LiHe⁴⁺ at a bond length of 0.6 in a trap: bounding the mean inverse distance from the nucleus of charge 3 from both sides by a moment bootstrap

An electron moves around two fixed nuclei on the z axis: A, of charge 3, at z = −0.3, and B, of charge 2, at z = 0.3. Its distances are a from A, b from B and r from the origin. A harmonic trap of frequency 2.5 is centred on the origin. E is the ground-state energy. In atomic units, without the constant Coulomb energy between A and B,
  H = −∇²/2 + V, with V = −3/a − 2/b + 25r²/8.
Take it as known from a trial state that E ≤ −7.22853. The trial state's other means are not bounds, however. The task is to bound the mean inverse distance from the nucleus of charge 3 in the exact state, without a basis set.

Use the prolate spheroidal coordinates λ = 5(a + b)/3 and μ = 5(a − b)/3, and let p = λ² − μ², so that λ ≥ 1, −1 ≤ μ ≤ 1 and V = 9(−1 + λ² + μ²)/32 − 50λ/(3p) + 10μ/(3p). The lowest state is unique and has no nodes, so it is a function of λ and μ. With Δ = ∇²,
  |∇λ|² = 100(λ² − 1)/(9p), |∇μ|² = 100(1 − μ²)/(9p), ∇λ·∇μ = 0, Δλ = 200λ/(9p), Δμ = −200μ/(9p).
The quantity to bound is the mean of O = 10λ/(3p) − 10μ/(3p). In the trial state, which comes from a large variational calculation, this mean is about 3.16 (computed).

Let ψ be the lowest state, ⟨X⟩ the mean of X with weight |ψ|², and g = ∇ ln ψ. For any function f, ⟨f(H − E)⟩ = 0, which after integrating by parts reads
  ⟨f|g|²/2 + f(V − E) − Δf/4⟩ = 0.
For any vector field Y, integrating by parts gives
  ⟨Y·g + div Y/2⟩ = 0,
where div(h∇v) = ∇h·∇v + hΔv. Here Y and ∇f must stay bounded near the charges, have no jumps, and grow at most like a power, so that no boundary term is left. The bootstrap keeps a few of these identities, forgets that they come from a wave function, and allows any probability distribution of the configuration and of g that satisfies them. The bound is the most extreme mean of any allowed distribution. An identity that this distribution already satisfies can't improve it alone. One that it violates may not either, if other distributions tie with it. To prove a bound, add the identities with multipliers, so that f and Y become sums. Completing the square in g gives
  ⟨f(V − E) − Δf/4 + div Y/2 − |Y|²/(2f)⟩ ≤ 0, provided that f ≥ 0.
As f ≥ 0, this stays true with E raised to −7.22853. Call the function in these brackets U. Then if O + U ≥ C everywhere, ⟨O⟩ ≥ C, and if O − U ≤ C everywhere, ⟨O⟩ ≤ C. “Proved” means that this was verified rigorously for all configurations by Bernstein subdivision. Proved bounds are rounded outwards. Limits are for ε → 0⁺, and a vanishing probability can still add to a mean that is large there. The distributions are rounded, so they meet even the kept identities only to within about 3% of their terms.

Each round scans a list of 26 simple identities for single additions, taking each f with its matching Y. It also looks for groups, by adding all the identities up to some degree and, if they gain, dropping the least useful in turn. It sets aside additions that gain too little, are numerically doubtful, or would bring more than 6 new identities or 14 in all. Of the rest it keeps the one with the largest estimate of ln(old gap/new gap)/(n + 1), even if another has a better bound. Here n is the number of identities added, and the gap is to the trial state's mean of O. Any other additions shown are picked afterwards, and only if their bounds are worse and don't nearly tie. The tests on the distributions also come afterwards, and play no part in the choice.

First the lower bound. Start with (1) and (2):
  (1) f = 1: ⟨|g|²⟩/2 + 9⟨−1 + λ² + μ²⟩/32 − 50⟨λ/p⟩/3 + 10⟨μ/p⟩/3 − E = 0.
  (2) Y = ∇λ: ⟨∇λ·g⟩ + 100⟨λ/p⟩/9 = 0.
With f = 0.16 and Y = 0.2∇λ, ⟨O⟩ ≥ 0.8 is proved.

Round 1. Some of the candidate identities:
  (3) Y = μ∇λ: ⟨μ∇λ·g⟩ + 100⟨λμ/p⟩/9 = 0.
  (4) f = μ: ⟨μ|g|²⟩/2 + 50⟨μ/p⟩/9 − 50⟨λμ/p⟩/3 + 10⟨μ²/p⟩/3 + 9⟨μ(−1 + λ² + μ²)⟩/32 − E⟨μ⟩ = 0.
  (5) Y = λ∇λ: ⟨λ∇λ·g⟩ + 50⟨λ²/p⟩/3 − 50⟨1/p⟩/9 = 0.
  (6) Y = λ∇μ: ⟨λ∇μ·g⟩ − 100⟨λμ/p⟩/9 = 0.
  (7) Y = μ∇μ: ⟨μ∇μ·g⟩ + 50⟨1/p⟩/9 − 50⟨μ²/p⟩/3 = 0.
Adding identities to those kept so far would give (computed):
  (3): no gain (meaning under about 1% of what is left to gain)
  (3) and (4): ⟨O⟩ ≥ 1.84
  (5): ⟨O⟩ ≥ 1.02
  (6): ⟨O⟩ ≥ 1.91
  (7): ⟨O⟩ ≥ 2.22
  (5) and (7): ⟨O⟩ ≥ 2.76
Keep (5) and (7). With f = 1.004 and Y = (0.8 + 0.14λ)∇λ − 0.27μ∇μ, ⟨O⟩ ≥ 2.75 is proved.
One more round was tried, but did not end in a better proved bound.

Now the upper bound. Start with (1) and (2).
With f = 0.5 and Y = 1.5∇λ, ⟨O⟩ ≤ 19.2 is proved.
The allowed distribution with the largest ⟨O⟩ is about this one (computed), which no wave function has:
  probability 1 at λ = 2, μ = −1 (on the axis, 0.30 from A), with g = −3∇λ
  probability 4.8ε at λ = 1, μ = ε − 1 (at A), with g = −3∇λ

Round 1. Some of the candidate identities, tested on this distribution with E = −7.22853:
  (7) as above.
    Here the left side is 0 + 15.2 − 45.6 ≈ −30.4.
  (6) as above.
    Here the left side is 0 + 34.1 ≈ 34.1.
  (8) f = λ: ⟨λ|g|²⟩/2 − 50⟨λ/p⟩/9 − 50⟨λ²/p⟩/3 + 9⟨λ(−1 + λ² + μ²)⟩/32 + 10⟨λμ/p⟩/3 − E⟨λ⟩ = 0.
    Here the left side is 100 − 17 − 62 + 2 − 10 + 14 ≈ 27.
  (5) as above.
    Here the left side is −66.7 + 62.2 − 15.2 ≈ −19.7.
  (9) Y = ∇μ: ⟨∇μ·g⟩ − 100⟨μ/p⟩/9 = 0.
    Here the left side is 0 + 30.4 ≈ 30.4.
  (3) as above.
    Here the left side is 33.3 − 34.1 ≈ −0.8.
Adding identities to those kept so far would give (computed):
  (7): ⟨O⟩ ≤ 5.8
  (6): ⟨O⟩ ≤ 9.8
  (5) and (8): ⟨O⟩ ≤ 19.0
  (9): ⟨O⟩ ≤ 8.1
  (3): no gain
Keep (7). With f = 0.57 and Y = ∇λ − 0.8μ∇μ, ⟨O⟩ ≤ 5.8 is proved.
The allowed distribution with the largest ⟨O⟩ is about this one (computed), which no wave function has:
  probability 0.64 at λ = 1.31, μ = −0.75 (0.17 from A), with g = −1.75∇λ − 1.05∇μ
  probability 0.36 at λ = 1.35, μ = −0.75 (0.18 from A), with g = −1.75∇λ − 1.05∇μ

Round 2. Some of the candidate identities, tested on this distribution with E = −7.22853:
  (4) as above.
    Here the left side is −9.8 − 3.5 + 13.9 + 1.6 − 0.3 − 5.4 ≈ −3.5.
  (3) as above.
    Here the left side is 9.22 − 9.27 ≈ −0.05.
  (5) as above.
    Here the left side is −16.3 + 24.5 − 4.7 ≈ 3.5.
  (6) as above.
    Here the left side is −5.68 + 9.27 ≈ 3.59.
  (9) as above.
    Here the left side is −4.29 + 7.00 ≈ 2.71.
  (10) f = λ²: ⟨λ²|g|²⟩/2 − 50⟨(λ² − 1)/p⟩/9 − 100⟨λ²/p⟩/9 − 50⟨λ³/p⟩/3 + 9⟨λ²(−1 + λ² + μ²)⟩/32 + 10⟨λ²μ/p⟩/3 − E⟨λ²⟩ = 0.
    Here the left side is 22.8 − 3.5 − 16.4 − 32.5 + 0.7 − 3.7 + 12.7 ≈ −19.9.
  (11) Y = λ²∇λ: ⟨λ²∇λ·g⟩ + 200⟨λ³/p⟩/9 − 100⟨λ/p⟩/9 = 0.
    Here the left side is −21.6 + 43.3 − 12.4 ≈ 9.3.
Adding identities to those kept so far would give (computed):
  (3), (4), (5) and (6): ⟨O⟩ ≤ 3.59
  (9): ⟨O⟩ ≤ 4.45
  (10) and (11): ⟨O⟩ ≤ 5.69
Keep (3), (4), (5) and (6). Leaving one of them out would give, for example (computed):
  (3), (4) and (6) alone: ⟨O⟩ ≤ 3.79
  (3), (4) and (5) alone: ⟨O⟩ ≤ 4.61
With f = 1.7 − 0.55μ and Y = (1.85 + 0.2λ − 0.8μ)∇λ + (0.5λ − 1.03μ)∇μ, ⟨O⟩ ≤ 3.61 is proved.
The allowed distribution with the largest ⟨O⟩ is about this one (computed), which no wave function has:
  probability 0.908 at λ = 1.71, μ = −0.41 (0.39 from A), with g = −1.31∇λ − 0.663∇μ
  probability 0.071 at λ = 1, μ = 0.64 (between A and B, 0.11 from B), with g = −1.14∇λ + 0.12∇μ
  probability 0.011 at λ = 7, μ = 1 (on the axis, 1.8 from B), with g = −2.13∇λ − 2.15∇μ
  probability 0.01 at λ = 1, μ = −0.97 (between A and B, 0.0090 from A), with g = −1.27∇λ − 0.671∇μ

Round 3. Some of the candidate identities, tested on this distribution with E = −7.22853:
  (8) as above.
    Here the left side is 13.5 − 4.7 − 21.1 + 2.0 − 1.1 + 12.4 ≈ 1.0.
  (9) as above.
    Here the left side is −2.00 + 2.47 ≈ 0.47.
  (12) Y = λμ∇μ: ⟨λμ∇μ·g⟩ + 50⟨λ/p⟩/9 − 50⟨λμ²/p⟩/3 = 0.
    Here the left side is 1.55 + 4.75 − 5.08 ≈ 1.22.
Adding identities to those kept so far would give (computed):
  (8): ⟨O⟩ ≤ 3.57
  (9): ⟨O⟩ ≤ 3.53
  (12): ⟨O⟩ ≤ 3.45
Keep (12). With f = 2.007 − 0.54μ and Y = (2.16 + 0.24λ − 0.8μ)∇λ + (0.6λ − 1.34μ + 0.2λμ)∇μ, ⟨O⟩ ≤ 3.46 is proved.
The allowed distribution with the largest ⟨O⟩ is about this one (computed), which no wave function has:
  probability 0.407 at λ = 1.66, μ = −0.67 (0.30 from A), with g = −1.31∇λ − 0.706∇μ
  probability 0.37 at λ = 1.32, μ = −0.62 (0.21 from A), with g = −1.27∇λ − 0.623∇μ
  probability 0.17 at λ = 1.27, μ = 0.76 (0.15 from B), with g = −1.16∇λ + 0.04∇μ
  probability 0.053 at λ = 5, μ = 1 (on the axis, 1.2 from B), with g = −1.75∇λ − 1.81∇μ

Round 4. Some of the candidate identities, tested on this distribution with E = −7.22853:
  (9) as above.
    Here the left side is −1.89 + 1.78 ≈ −0.11.
  (8) as above.
    Here the left side is 13.7 − 4.8 − 21.3 + 2.5 − 0.8 + 11.9 ≈ 1.2.
  (13) Y = λμ∇λ: ⟨λμ∇λ·g⟩ + 50⟨λ²μ/p⟩/3 − 50⟨μ/p⟩/9 = 0.
    Here the left side is 0.95 − 6.06 + 0.89 ≈ −4.22.
Adding identities to those kept so far would give (computed):
  (9): ⟨O⟩ ≤ 3.437
  (8): ⟨O⟩ ≤ 3.441
  (13): ⟨O⟩ ≤ 3.355
Keep (13). With f = 1.7665 − 0.634μ and Y = (1.94 + 0.21λ − 0.81μ − 0.04λμ)∇λ + (0.5λ − 1.31μ + 0.2λμ)∇μ, ⟨O⟩ ≤ 3.37 is proved.

Together, 2.75 ≤ ⟨O⟩ ≤ 3.37.